Sums of squares for a spin-½ chain with XIZ, ZIX, XZ and ZX terms

Each site n ∈ ℤ has a spin ½, with Pauli matrices Xₙ, Yₙ, Zₙ, and

H = Σₙ [XₙZₙ₊₂ + ZₙXₙ₊₂ − 0.75 (XₙZₙ₊₁ + ZₙXₙ₊₁)].

Bound the ground-state energy per site, e, by writing H as a constant plus squares.

Bounds are rounded outwards (lower ones down, upper ones up), but values after ≈ are rounded to the nearest. Gaps come from the printed numbers.

Term by term, e ≥ −3.5. Anticommuting terms do better, with a term shared among its translates where that helps: (Z₁X₃ − 0.375X₁Z₂ − 0.375X₂Z₃)² = 1.28125 and (X₁Z₃ − 0.375Z₁X₂ − 0.375Z₂X₃)² = 1.28125, so e ≥ −√1.28125 − √1.28125 ≥ −2.264.

A square A†A has a nonnegative mean, and a Pauli string's lies in [−1, 1]. Write ≃ for equality once summed over translates.
A = 9 − 4Z₂X₃ − 4X₃Z₄ − 2Y₁Y₃ − X₃Z₅ + 6Z₃X₅ has A†A = 154 − 72Z₂X₃ − 72X₃Z₄ + 8Z₄Z₅ − 36Y₁Y₃ + 32Z₂Z₄ − 18X₃Z₅ − 12Y₃Y₅ + 108Z₃X₅ + 8Z₂Z₅ ≃ 154 − 72X₁Z₂ − 72Z₁X₂ + 8Z₁Z₂ − 18X₁Z₃ − 48Y₁Y₃ + 108Z₁X₃ + 32Z₁Z₃ + 8Z₁Z₄.
B = 9 + 3iY₁ − 3Z₂X₃ − 3X₃Z₄ + 9X₁Z₃ + 3Y₁Y₃ + 2X₃Z₅ has B†B = 202 − 54Z₂X₃ − 54X₃Z₄ − 12Z₄Z₅ + 162X₁Z₃ + 54Y₁Y₃ + 54Z₁X₃ − 54Z₁Z₃ + 18Z₂Z₄ + 36X₃Z₅ − 12Z₂Z₅ ≃ 202 − 54X₁Z₂ − 54Z₁X₂ − 12Z₁Z₂ + 198X₁Z₃ + 54Y₁Y₃ + 54Z₁X₃ − 36Z₁Z₃ − 12Z₁Z₄.
The summand of H is then ≃ (1/160) A†A + (1/180) B†B − 1501/720 + (1/60) Z₁Z₂ + (1/80) X₁Z₃ + (1/40) Z₁X₃ + (1/60) Z₁Z₄, so e ≥ −1501/720 − 1/60 − 1/80 − 1/40 − 1/60 = −97/45 ≈ −2.1556.

A better choice:
C = 8 − 2X₂Z₃ − 2Z₂X₃ − X₃Z₄ − Z₃X₄ + 2X₁Z₃ + 2Z₁X₃ + 2X₃Z₅ + 2Z₃X₅ has C†C ≃ 90 − 12X₁X₂ − 48X₁Z₂ + 10Y₁Y₂ − 48Z₁X₂ − 12Z₁Z₂ + 4X₁X₃ + 64X₁Z₃ + 16Y₁Y₃ + 64Z₁X₃ + 4Z₁Z₃ − 12X₁X₄ − 12Z₁Z₄ + 8X₁X₅ + 8Z₁Z₅.
D = 4Y₁ + 6Y₂ − 2Y₃ + Y₄ + 5iX₂Z₃ − 5iZ₂X₃ − 4iX₁Z₃ + 4iZ₁X₃ − 5iX₃Z₅ + 5iZ₃X₅ has D†D = 189 − 40X₁X₂ + 48Y₁Y₂ − 40Z₁Z₂ + 80X₂X₃ − 74Y₂Y₃ + 80Z₂Z₃ − 4Y₃Y₄ − 48X₁X₃ − 48Y₁Y₃ − 48Z₁Z₃ + 12Y₂Y₄ + 20X₃X₅ − 50Y₃Y₅ + 20Z₃Z₅ + 8Y₁Y₄ + 50X₂X₅ + 50Z₂Z₅ − 40X₁X₅ − 40Z₁Z₅ ≃ 189 + 40X₁X₂ − 30Y₁Y₂ + 40Z₁Z₂ − 28X₁X₃ − 86Y₁Y₃ − 28Z₁Z₃ + 50X₁X₄ + 8Y₁Y₄ + 50Z₁Z₄ − 40X₁X₅ − 40Z₁Z₅.
E = 2Y₁ + 2Y₃ − 2Y₄ − iX₂Z₃ + iZ₂X₃ + 3iX₃Z₄ − 3iZ₃X₄ − 3iX₁Z₃ + 3iZ₁X₃ − iX₃Z₅ + iZ₃X₅ has E†E ≃ 52 + 28X₁X₂ − 28Y₁Y₂ + 28Z₁Z₂ + 2X₁X₃ − 12Y₁Y₃ + 2Z₁Z₃ + 16X₁X₄ − 8Y₁Y₄ + 16Z₁Z₄ − 6X₁X₅ − 6Z₁Z₅.
The summand of H is then ≃ 0.0156 C†C + 0.00246 D†D + 0.0032 E†E − 2.03534 − 0.0008 X₁X₂ − 0.0012 X₁Z₂ + 0.0074 Y₁Y₂ − 0.0012 Z₁X₂ − 0.0008 Z₁Z₂ + 0.00008 X₁X₃ + 0.0016 X₁Z₃ + 0.00036 Y₁Y₃ + 0.0016 Z₁X₃ + 0.00008 Z₁Z₃ + 0.013 X₁X₄ + 0.00592 Y₁Y₄ + 0.013 Z₁Z₄ − 0.0072 X₁X₅ − 0.0072 Z₁Z₅, so e ≥ −2.09678, after subtracting the sizes of the leftover strings.

Matrix-product states of bond dimension χ give e ≤ −1.833 (χ = 2) and −1.883 (χ = 4 to 32). From its unrounded means, the best has ⟨C†C⟩ = 5.43, ⟨D†D⟩ = 30 and ⟨E†E⟩ = 4.1. With their weights these contribute 0.085 + 0.074 + 0.013 = 0.172 to its excess of about 0.214 over −2.09678, and the leftover strings the rest. The best product state found has −1.750, which puts the correlation energy at about 0.133. Gaps to −1.883 below are fractions of that.

A semidefinite program finds the best squares built from all strings, of limited length, in a window of sites, with leftover terms of H bounded by their size:

most factors | most sites spanned | window | strings | e ≥ | gap | time
1 | 1 | 4 | 13 | −2.821 | 705% | 0.01 s
1 | 1 | 12 | 37 | −2.821 | 705% | 0.02 s
2 | 2 | 4 | 40 | −2.264 | 286% | 0.02 s
2 | 2 | 10 | 112 | −2.186 | 228% | 0.1 s
2 | 3 | 6 | 100 | −1.949 | 50% | 0.08 s
3 | 3 | 4 | 112 | −2.264 | 286% | 0.05 s
3 | 3 | 6 | 208 | −1.920 | 28% | 0.5 s
2 | 3 | 10 | 184 | −1.930 | 35% | 0.6 s
3 | 3 | 8 | 304 | −1.906 | 17% | 3 s
3 | 4 | 6 | 397 | −1.906 | 17% | 3 s

So −1.906 ≤ e ≤ −1.883. The lower bound comes from the row (3, 4, 6), by a separate certificate that is not printed.

uncertified mean | best row's optimum | trial state
XₙZₙ₊₂ | −0.591 | −0.568
ZₙXₙ₊₂ | −0.591 | −0.568
XₙZₙ₊₁ | 0.482 | 0.499
ZₙXₙ₊₁ | 0.482 | 0.499
XₙXₙ₊₁ | −0.397 | −0.416
YₙYₙ₊₁ | 0.120 | 0.111
ZₙZₙ₊₁ | −0.397 | −0.416
XₙXₙ₊₂ | 0.326 | 0.372
YₙYₙ₊₂ | 0.227 | 0.189